Classical spins with Dzyaloshinskii–Moriya terms on the bcc lattice, with J₁, D₁ and J₃

The infinite bcc lattice consists of the integer points (x, y, z) with all three coordinates even or all odd, with metric R² = x² + y² + z². Each site has a classical unit vector S in three dimensions, and each pair of class 1 has the energy J₁ S·S′ + D₁ n·(S×S′) and each pair of class 3 has the energy J₃ S·S′. For the separation (x, y, z) from S to S′, n is the shortest integer vector along it.

class | R² | example | pairs per site
1 | 3 | (0,0,0) to (1,1,1) | 4
3 | 8 | (0,0,0) to (2,2,0) | 6

Bound the ground-state energy per site, E₀, for (J₁, D₁, J₃) = (−2, 6, 1), (1, −2, 1), (5, −1, −2) and (5, 4, −2).

Decimal bounds are rounded outwards (lower ones down, upper ones up). Gaps come from the printed bounds.

The Luttinger–Tisza method relaxes |S| = 1 on every site to ⟨|S|²⟩ = 1 on average. The energy is then a quadratic form in Fourier modes, so E₀ ≥ min λ(k), where λ is the lowest eigenvalue of Λ = ½ Σ M e^(ik·r), summed over the separations r, with M the matrix of a bond S·MS′. Here k·r = ux + vy + wz. The nonzero upper entries are
Λ(x,x) = Λ(y,y) = Λ(z,z) = 4J₁ cos u cos v cos w + 2J₃(cos 2u cos 2v + cos 2u cos 2w + cos 2v cos 2w)
Λ(x,y) = 4D₁ i cos u cos v sin w
Λ(x,z) = −4D₁ i cos u sin v cos w
Λ(y,z) = 4D₁ i sin u cos v cos w

Symmetric points of the zone, with some exact eigenvalues, are:
k₁ = (0°, 0°, 0°): 4J₁ + 6J₃ (×3)
k₂ = (180°, 0°, 0°): 6J₃ − 4J₁ (×3)
k₃ = (90°, 90°, 0°): −2J₃ (×3)
k₄ = (90°, 90°, 90°): 6J₃ (×3)

For (−2, 6, 1), the largest singular value of M is √112 in class 1 and 1 in class 3, so term by term E₀ ≥ −4·√112 − 6·1 ≥ −48.34.
In floating point, λ = −2, 14, −2, 6 at the symmetric points. The least found is −26.7952, at k = (78.6°, 0°, 0°). A grid of N steps along each reciprocal period misses at most B(2π/N)²/8, where B sums bounds on Λ's second derivatives in those phases. With B = 108, the grids N = 8, 64, 8192 (refined only where needed, in interval arithmetic) have the least λ = −26, −26.7951, −26.7952, and so prove E₀ ≥ −34.4, −26.93, −26.7953, in 0.5 s.
Coplanar spins, optimized in the 5-site cell with periods (2,0,0), (0,2,0), (1,1,5) (directions not listed), have energies per site, coupling by coupling, of (−2.47214, −22.82536, −1.23607) and E ≤ −26.5335. Coplanar spins at azimuth k·r on the site at r, with k = (0°, 0°, −78.6°), all at polar angle 90° (as whenever none is given), turning right-handedly about (0,0,1) and averaged over a common phase, have energies (−1.58126, −23.52651, −1.68745) and E ≤ −26.7952. So −26.7953 ≤ E₀ ≤ −26.7952. Relative to the size of the upper bound, the gaps were 80% (terms) and 0.00037% (Luttinger–Tisza, all from the grid and rounding).

For (1, −2, 1), the largest singular value of M is √13 in class 1 and 1 in class 3, so term by term E₀ ≥ −4·√13 − 6·1 ≥ −20.43.
Here λ = 10, 2, −2, 6 at the symmetric points. The least found is −10.3326, at k = (99.5°, 0°, 0°). With B = 54, the grids N = 8, 64, 8192 have the least λ = −10, −10.3222, −10.33256, and so prove E₀ ≥ −14.2, −10.388, −10.3326, in 0.6 s.
Coplanar spins, optimized in the 7-site cell with periods (2,0,0), (0,2,0), (1,1,7) (directions not listed), have energies (−0.89008, −7.79942, −1.60388) and E ≤ −10.2933. Coplanar spins with k = (99.5°, 0°, 0°), turning right-handedly about (1,0,0) and averaged over a common phase, have energies (−0.66019, −7.89028, −1.78207) and E ≤ −10.3325. So −10.3326 ≤ E₀ ≤ −10.3325. The gaps were 98% (terms) and 0.00097% (Luttinger–Tisza, all from the grid and rounding).

For (5, −1, −2), the largest singular value of M is √28 in class 1 and 2 in class 3, so term by term E₀ ≥ −4·√28 − 6·2 ≥ −33.17.
Here λ = 8, −32, 4, −12 at the symmetric points. The least found is −32.1538, at k = (175.6°, 0°, 0°). With B = 90, the grids N = 8, 64, 8192 have the least λ = −32, −32.1521, −32.15376, and so prove E₀ ≥ −39.0, −32.27, −32.1538, in 6 s.
Collinear spins with periods (2,0,0), (0,2,0), (0,0,2), pointing along [1,0,0] at (0,0,0); [−1,0,0] at (1,1,1), have energies (−20, 0, −12) and E = −32. Coplanar spins with k = (175.6°, 0°, 0°), turning right-handedly about (1,0,0) and averaged over a common phase, have energies (−19.94106, −0.30688, −11.90583) and E ≤ −32.1537. So −32.1538 ≤ E₀ ≤ −32.1537. The gaps were 3.2% (terms) and 0.00031% (Luttinger–Tisza, all from the grid and rounding).

For (5, 4, −2), the largest singular value of M is √73 in class 1 and 2 in class 3, so term by term E₀ ≥ −4·√73 − 6·2 ≥ −46.18.
Here λ = 8, −32, 4, −12 at the symmetric points. The least found is −34.4389, at k = (162.4°, 0°, 0°). With B = 126, the grids N = 8, 64, 8192 have the least λ = −32.7279, −34.4351, −34.4389, and so prove E₀ ≥ −42.5, −34.59, −34.4390, in 1 s.
Coplanar spins, optimized in the 7-site cell with periods (2,0,0), (0,2,0), (1,1,7) (directions not listed), have energies (−18.0194, −6.9421, −8.9879) and E ≤ −33.9494. Coplanar spins with k = (180°, 0°, 17.6°), turning right-handedly about (0,0,1) and averaged over a common phase, have energies (−19.06381, −4.83792, −10.53716) and E ≤ −34.4388. So −34.4390 ≤ E₀ ≤ −34.4388. The gaps were 34% (terms) and 0.00058% (Luttinger–Tisza, all from the grid and rounding).